A two-dimensional donor with Rashba and Dresselhaus couplings, in an in-plane Zeeman field

In effective atomic units, H = ½p² + 1.25σ_xp_y − 0.75σ_yp_x − 0.1σ_x − 1/r, with Pauli matrices σ. The Rashba and Dresselhaus constants are 1 and 0.25, with x along [110]. Enclose E, the lowest level with even parity under x → −x combined with σ_x, in the 2D continuum.

Bounds, including intermediate ones, are rounded outwards (lower ones down, upper ones up), and each ε up to which W ≥ 0 is proved is rounded down. Gaps and percentages come from the printed numbers.

Without the attraction, H₀ has the lowest band ½p² − √((1.25p_y − 0.1)² + (0.75p_x)²). At its minimum the spin lies along the field, and the energy is E₀ = −1.25²/2 − 0.1 = −0.88125. Below, a label (m, spin) stands for its normalized projection on the mirror sector, so that m = 0 with ↑ has the spinor (|↑⟩ + |↓⟩)/√2.

Absorbing the coupling into a matrix gauge field costs at most (0.5625 + 1.5625)/2, so the diamagnetic inequality gives E ≥ −2 − 1.0625 − 0.1 = −3.1625. Giving 0.305p² to the attraction puts its lowest level in this sector, n = 1/2, at −2/0.61. Then the band of H₀ − 0.305p² starts at −1.25²/0.78 − 0.1 ≥ −2.104. Together, E ≥ −5.383. From above, the trial function e^(−λr) with n, m, spin = 1/2, 0, ↑ has ⟨H⟩ = 0.5λ² − 2λ − 0.1, and λ = 2 gives E ≤ −2.1.

To prove E ≥ ε, show that H − ε has no negative eigenvalue. For a share t of the kinetic energy, write H − ε = [t(p² + λ²)/2 − 1/r] + W. The bracket is diagonal in the Sturmians, which are Coulomb functions with the common exponent λ and ⟨1/r⟩ = 1. Its entries are tλn − 1, with n = radial nodes + |m| + ½, so only the first few are negative. If W ≥ 0, then W ≥ WP(PWP)⁻¹PW for any projector P (Aronszajn), and with P on a few Sturmians that leaves a finite matrix. For one function φ, with w = ⟨s, Wφ⟩ on each Sturmian s, the determinant changes sign, so that one negative eigenvalue is lifted, if ⟨φ, Wφ⟩ + Σw²/(tλn − 1) < 0. Sturmians left out of a table have w = 0.

Take t = 0.53, λ = 2.5 and ε = −3.43. Then the band of H₀ − 0.265p² starts at −1.25²/0.94 − 0.1 ≥ −1.76224. That is at least ε + tλ²/2 = −1.77375, so W ≥ 0. For the single Sturmian φ with n, m, spin = 1/2, 0, ↑,
  Wφ = [0.5875/r + 0.305 + 1.25σ_xp_y − 0.75σ_yp_x − 0.1σ_x]φ.
The table has each operator's element between s and φ at λ = 1. By scaling, w is their sum with the weights 0.305/2.5 = 0.122, 1.25, −0.75 and −0.1/2.5 = −0.04, plus 0.5875 for s = φ.
s (n, m, spin) | overlap | σ_xp_y | σ_yp_x | σ_x | w | tλn − 1 | w²/(tλn − 1)
1/2, 0, ↑ | 1/2 | 0 | 0 | 1/2 | 0.62850 | −0.3375 | −1.1704
3/2, 0, ↑ | −1/2 | 0 | 0 | −1/2 | −0.041000 | 0.9875 | 0.00170
3/2, 1, ↑ | 0 | √2/4 | √2/4 | 0 | 0.17678 | 0.9875 | 0.031647
3/2, 1, ↓ | 0 | √2/4 | −√2/4 | 0 | 0.70711 | 0.9875 | 0.50633
The last column and ⟨φ, Wφ⟩ = 0.62850 add up to −0.0022 < 0. That lifts the bracket's only negative entry, so E ≥ −3.43.

A mixture φ = Σ c·s does better, at t = 0.47, λ = 2.5 and ε = −3.11. Then the band of H₀ − 0.235p² starts at −1.25²/1.06 − 0.1 ≥ −1.57406. That covers ε + tλ²/2 = −1.64125. With ⟨X⟩ for ⟨s, Xφ⟩ at λ = 2.5,
  w = ⟨s, Wφ⟩ = 1.325·n·c − 0.015⟨1⟩ + 1.25⟨σ_xp_y⟩ − 0.75⟨σ_yp_x⟩ − 0.1⟨σ_x⟩.
s (n, m, spin) | c | ⟨1⟩ | ⟨σ_xp_y⟩ | ⟨σ_yp_x⟩ | ⟨σ_x⟩ | w | tλn − 1 | w²/(tλn − 1)
1/2, 0, ↑ | 20 | 4.0000 | −2.1213 | 1.4142 | 4.0000 | 9.0777 | −0.4125 | −199.77
3/2, 0, ↑ | 0 | −4.0000 | 0 | 0 | −4.0000 | 0.46000 | 0.7625 | 0.278
3/2, 1, ↑ | −1 | −0.60000 | 7.0711 | 7.0711 | −3.0000 | 1.8571 | 0.7625 | 4.5230
3/2, 1, ↓ | −5 | −3.0000 | 7.0711 | −7.0711 | −0.60000 | 4.3097 | 0.7625 | 24.359
5/2, 0, ↑ | 0 | 0 | 2.1213 | −1.4142 | 0 | 3.7123 | 1.9375 | 7.1129
5/2, 1, ↑ | 0 | 0.34641 | 0 | 0 | 1.7321 | −0.17841 | 1.9375 | 0.0164
5/2, 1, ↓ | 0 | 1.73205 | 0 | 0 | 0.346410 | −0.060622 | 1.9375 | 0.00190
5/2, 2, ↑ | 0 | 0 | −4.3301 | −4.3301 | 0 | −2.1651 | 1.9375 | 2.4194
5/2, 2, ↓ | 0 | 0 | −0.86603 | 0.86603 | 0 | −1.7321 | 1.9375 | 1.55
Here Σ cw = 158.1 and the last column sums to −159.5. Their total is negative, so E ≥ −3.11.

Now P takes all Sturmians with n ≤ N. The upper bound is Rayleigh–Ritz's in the same shells, with its own λ, and both are checked in interval arithmetic.
N | functions | λ | t | lower | upper | gap/binding | seconds, given λ
1/2 | 1 | 2.6 | 0.51 | −3.43 | −2.10 | 0.61 | 0.009
3/2 | 4 | 2.5 | 0.47 | −3.093 | −2.987 | 0.049 | 0.009
5/2 | 9 | 2.5 | 0.47 | −3.0581 | −3.0468 | 0.0052 | 0.009
9/2 | 25 | 2.5 | 0.47 | −3.054848 | −3.054766 | 3.8e-5 | 0.01
13/2 | 49 | 2.5 | 0.47 | −3.05482583 | −3.05482529 | 2.5e-7 | 0.01
The binding energy obeys 2.17357529 ≤ E₀ − E ≤ 2.17357583, and relative gaps use its lower end. The earlier lower bounds fall short of the best upper one by 5.0% (diamagnetic inequality), 107% (shared kinetic energy), 17% (one-function projection) and 2.5% (mixture).

Perturbation theory from −2 adds −0.1 at first order, and −1.0625 (|m| = 1) at second order. Its total, −3.163, is below the best lower bound by 5.0% of the binding energy.

Keeping only the lowest angular momenta, at N = 9/2 and the same λ, with t searched afresh:
max abs(m) | its weight in ψ at N = 13/2 (uncertified) | lower | upper
0 | 0.7851 | −3.42 | −2.09
1 | 0.2058 | −3.072 | −3.022
2 | 0.0083 | −3.0561 | −3.0515
3 | 8.0e-4 | −3.054890 | −3.05465

At N = 9/2 and λ = 2.5, a small t leaves more Sturmians with tλn < 1, and a large t makes W ≥ 0 fail sooner:
t | 1/(tλ) | W ≥ 0 is proved up to ε = | lower
0.05 | 8.00 | −1.079 | none found
0.1 | 4.00 | −1.281 | −3.0564
0.3 | 1.33 | −2.154 | −3.05494
0.47 | 0.851 | −3.043 | −3.054848
0.73 | 0.548 | −5.275 | −5.28

The best Ritz function's moments (uncertified), with the first trial's in brackets, are ⟨1/r⟩ ≈ 4.13 (4.00), ⟨r⟩ ≈ 0.477 (0.500), ⟨σ_xp_y⟩ ≈ −1.15 (0), ⟨σ_yp_x⟩ ≈ 0.483 (0) and ⟨σ_x⟩ ≈ 0.922 (1.00).

Other levels, bounded the same way:
sector | level | lower | upper | level − E ≥ | ≤
odd mirror parity | 1 | −2.8725 | −2.8723 | 0.1823 | 0.1826

The sector's lowest level of H + gσ_x is concave in g, and its slope is the mean ⟨σ_x⟩. So the chords between lower bounds at ±g and E ≤ −3.05482529 enclose that mean.
g | lower at g | lower at −g | mean ≥ | ≤
0.03 | −3.02720581 | −3.08252245 | 0.9206 | 0.9233
0.003 | −3.05206032 | −3.05759212 | 0.92165 | 0.92228
0.0003 | −3.05454925 | −3.05510243 | 0.9201 | 0.9238